Vibrational levels v = 0 to 7 of ²⁰⁵Tl¹⁴N

The ³Π state of ²⁰⁵Tl¹⁴N, not rotating and with electron spin ignored, is modelled in cm⁻¹ on the whole line by

H = −3.717 d²/dx² + V, V = 13400y² + 1800y³ + 100y⁴ − 1600y⁵, y = 1 − e⁻ˣ < 1.

Here x = 1.7(r − 2.168) for a bond length r in Å, and the reduced mass 13.108 u gives the kinetic coefficient K = 3.717. V was fitted to CCSD(T)/def2-TZVPP energies from 1.91 to 2.64 Å (rms error 3 cm⁻¹ about its unrounded minimum) and made to keep a single well outside that range; the rounded numbers define H.

Enclose the eigenvalues E₀ < … < E₇. Could a single Morse curve have these 8 levels? All claims are about this model, not about experiment.

Bounds, including derived ones and any figure marked "at least", are rounded outwards (lower ones down, upper ones up). Unless stated otherwise, widths and differences come from the printed numbers.

A lower bound on E₇ from a trial function needs one on E₈ first. The Morse curve M = 13380(y + 0.014)² − 69 lies under V, since V − M ≈ 66.38 − 374.6y + 20y² + 1800y³ + 100y⁴ − 1600y⁵ is never negative for y ≤ 1 (Sturm's theorem). Its levels, 452.2643(v + ½) − 3.717(v + ½)² − 69, are lower bounds by the min–max principle: E₀ ≥ 156.2, E₁ ≥ 601.0, E₂ ≥ 1038.4, E₃ ≥ 1468.3, E₄ ≥ 1890.9, E₅ ≥ 2306.0, E₆ ≥ 2713.6, E₇ ≥ 3113.9 and E₈ ≥ 3506.6.

As trial functions take φ_v = exp(−(60.2 − v)x − 60.2e⁻ˣ) L_v^(120.4 − 2v)(120.4e⁻ˣ), with L a Laguerre polynomial. They are the eigenfunctions of a Morse curve close to 13471(y + 0.00831)², and their mean energies ε and variances σ² are rational. Kato's inequalities, ε − σ²/(β − ε) ≤ E_v ≤ ε + σ²/(ε − α) for E_(v−1) ≤ α < ε < β ≤ E_(v+1), pass each level's best bound so far to its neighbour. Going down, the first step is 3171.081 − 896.18/(3506.6 − 3171.081) for E₇. Going up from E₀ ≤ 222.97, the first step is 662.734 + 621.43/439.764 for E₁.

v | ε | σ² | lower | upper
0 | 222.969 | 278.4 | 222.33 | 222.97
1 | 662.734 | 621.43 | 661.29 | 664.15
2 | 1096.501 | 647.17 | 1094.98 | 1098.00
3 | 1524.143 | 539.21 | 1522.86 | 1525.41
4 | 1945.537 | 432.3 | 1944.49 | 1946.57
5 | 2360.566 | 420.3 | 2359.53 | 2361.59
6 | 2769.116 | 563.84 | 2767.70 | 2770.50
7 | 3171.081 | 896.18 | 3168.41 | 3173.32

Lehmann's method uses all functions at once: if (H − λ)(H − 3506.6) is negative on a j-dimensional space, at least j levels lie between λ and 3506.6, and as at most 8 lie below that, E_(8−j) > λ. Take exp(−(53.2 + k)x − 60.2e⁻ˣ) for k = 0, …, N − 1, which span φ₀ to φ₇ at N = 8. With Ritz values from above, the widths for some of the levels, in parts per million of the fundamental (440.2 cm⁻¹), are as follows. The first row is the table above, and the others are taken before rounding. Only the first row's time includes optimizing the exponents.

functions | E₀ | E₁ | E₃ | E₅ | E₆ | E₇ | time
one each | 1500 | 6500 | 5800 | 4700 | 6400 | 11000 | 700 ms
N = 8 | <0.001 | 0.0028 | 11 | 550 | 1200 | 4500 | 10 ms
N = 12 | <0.001 | <0.001 | <0.001 | 0.016 | 0.37 | 3.3 | 10 ms
N = 16 | <0.001 | <0.001 | <0.001 | <0.001 | <0.001 | 0.0014 | 20 ms

For v = 2, 3 and 4, ε is provably below E_v (by up to 0.15), so the mean alone would have been a false upper bound. The best of these enclosures for ²⁰⁵Tl¹⁴N, rounded outwards, are:

v | E_v | E_v − 2E_(v−1) + E_(v−2)
0 | [222.35555, 222.35556] | –
1 | [662.58278, 662.58279] | –
2 | [1096.58929, 1096.58930] | [−6.22074, −6.22070]
3 | [1524.29604, 1524.29605] | [−6.29978, −6.29974]
4 | [1945.62268, 1945.62269] | [−6.38013, −6.38009]
5 | [2360.48806, 2360.48807] | [−6.46128, −6.46124]
6 | [2768.81070, 2768.81071] | [−6.54276, −6.54272]
7 | [3170.50920, 3170.50921] | [−6.62416, −6.62412]

A Morse spectrum has equal second differences, so these levels are not one. Extrapolating it from the lowest three gives 21E₂ − 35E₁ + 15E₀ for v = 7. That lies in [3173.31069, 3173.31140], and is too high by at least 2.8 cm⁻¹.

Gaps and ratios use the printed bounds unless stated. Intermediate decimals and uncertified values are each rounded from full precision.